Quantum Max Cut on a graph with 9 vertices and 14 edges

On 9 qubits, hᵢⱼ = (1 − SWAPᵢⱼ)/2 projects on a singlet. Bound the top eigenvalue λ of Σ hᵢⱼ over the 14 edges 1–2, 1–5, 2–3, 2–4, 3–4, 3–8, 4–5, 4–9, 5–6, 6–7, 6–9, 7–8, 7–9, 8–9.

Bounds are rounded outwards (lower ones down, upper ones up). Percentages come from the printed bounds, and the share of λ that the matching achieves is rounded down.

Any state's score bounds λ from below. A maximum cut, {1,4,6,8} | {2,3,5,7,9}, misses 2–3, 7–9, and scores 12/2 as a product state. Singlets on the matching 1–5, 3–8, 4–9, 6–7 leave 1/4 on the other edges, and score 4 + 10/4 = 6.5.

From above, a star of d edges has Σh ≤ (d+1)/2, so the positive parts of 2⟨h⟩ − 1 form a fractional matching. Its dual, yᵢ + yⱼ ≥ 1 with y = 1/2 on every vertex, gives λ ≤ (14 + 4.5)/2 = 9.25.

Squares of Hermitian operators are nonnegative, and expand by h² = h and {hᵢⱼ, hᵢₖ} = (hᵢⱼ + hᵢₖ − hⱼₖ)/2.
  (3 − 2(h₁₂ + h₁₅))² = 9 − 6(h₁₂ + h₁₅) − 2h₂₅, weight 16
  (10 − 6(h₁₂ + h₂₃) − 3h₂₄)² = 100 − 57(h₁₂ + h₂₃) − 33h₂₄ − 18h₁₃ − 9(h₁₄ + h₃₄), weight 3
  (6 − h₂₄ − 2(h₃₄ + h₄₅) − 4h₄₉)² = 36 − 7h₂₄ − 13(h₃₄ + h₄₅) − 22h₄₉ − (h₂₃ + h₂₅) − 2(h₂₉ + h₃₅) − 4(h₃₉ + h₅₉), weight 12
  (9 − 5(h₁₅ + h₅₆) − 3h₄₅)² = 81 − 45(h₁₅ + h₅₆) − 30h₄₅ − 7.5(h₁₄ + h₄₆) − 12.5h₁₆, weight 4
  (2 − (h₅₆ + h₆₇ + h₆₉))² = 4 − 2(h₅₆ + h₆₇ + h₆₉) − 0.5(h₅₇ + h₅₉ + h₇₉), weight 47
  (2 − (h₃₈ + h₇₈ + h₈₉))² = 4 − 2(h₃₈ + h₇₈ + h₈₉) − 0.5(h₃₇ + h₃₉ + h₇₉), weight 137
  (3 − 2(h₂₃ + h₂₄ + h₃₄))² = 9 − 6(h₂₃ + h₂₄ + h₃₄), weight 15
  (3 − 2(h₆₇ + h₆₉ + h₇₉))² = 9 − 6(h₆₇ + h₆₉ + h₇₉), weight 30
The weighted sum is ≥ 0, with constant 16×9 + 3×100 + 12×36 + 4×81 + 47×4 + 137×4 + 15×9 + 30×9 = 2341. Dropping non-edges, each coefficient of −h should reach 274:
  1–2: 16×6 + 3×57 = 267, short by 7
  1–5: 16×6 + 4×45 = 276
  2–3: 3×57 + 12×1 + 15×6 = 273, short by 1
  2–4: 3×33 + 12×7 + 15×6 = 273, short by 1
  3–4: 3×9 + 12×13 + 15×6 = 273, short by 1
  3–8: 137×2 = 274
  4–5: 12×13 + 4×30 = 276
  4–9: 12×22 = 264, short by 10
  5–6: 4×45 + 47×2 = 274
  6–7: 47×2 + 30×6 = 274
  6–9: 47×2 + 30×6 = 274
  7–8: 137×2 = 274
  7–9: 47×0.5 + 137×0.5 + 30×6 = 272, short by 2
  8–9: 137×2 = 274
Since h ≤ 1, λ ≤ (2341 + 22)/274 < 8.6241.

Diagonalization certifies 7.91841 ≤ λ ≤ 7.91842. Measured from the lower end, the stars are 17% off and these squares 8.9%. At level k of a hierarchy, a semidefinite program finds the best sum of squares of degree-k polynomials in Paulis or swaps:
  Pauli level 1 (36 moments): λ ≤ 11.1217, 40% off
  swap level 1 (414 moments): λ ≤ 8.1167, 2.5% off
  Pauli level 2 (414 moments, 0.2 s): λ ≤ 7.9899, 0.90% off
  swap level 1 plus products of two edges (1355 moments, 2 s): λ ≤ 7.91842, <0.001% off

Uncertified ⟨h⟩ at swap level 1 (in brackets, the top eigenstate): 0.78 (0.87) on 1–2, 0.63 (0.56) on 1–5, 0.49 (0.25) on 2–3, 0.47 (0.53) on 2–4, 0.45 (0.51) on 3–4, 0.70 (0.70) on 3–8, 0.62 (0.65) on 4–5, 0.70 (0.64) on 4–9, 0.66 (0.63) on 5–6, 0.63 (0.62) on 6–7, 0.61 (0.67) on 6–9, 0.65 (0.66) on 7–8, 0.18 (0.05) on 7–9, 0.54 (0.58) on 8–9. The relaxation puts 12.197 on the 36 pairs within {1…9}, where a total spin ≥ 1/2 allows (9 − 1)(9 + 3)/8 = 12. That constraint alone gives 8.0573, closing 30% of the gap.

Total spin 9/2 scores 0. For each lower total spin S, the top eigenvalue, and its bound from swap level 1 with ⟨hS²⟩ = S(S+1)⟨h⟩ imposed:
  S = 7/2, irrep [8,1], dimension 9 − 1 = 8: 3.042; bound 3.042
  S = 5/2, irrep [7,2], dimension 36 − 9 = 27: 5.252; bound 5.435
  S = 3/2, irrep [6,3], dimension 84 − 36 = 48: 6.860; bound 7.111
  S = 1/2, irrep [5,4], dimension 126 − 84 = 42: 7.918; bound 8.053
Only S = 1/2 has a bound reaching λ.

By the printed squares alone, the matching achieves 6.5/8.6241 ≥ 75.3% of λ.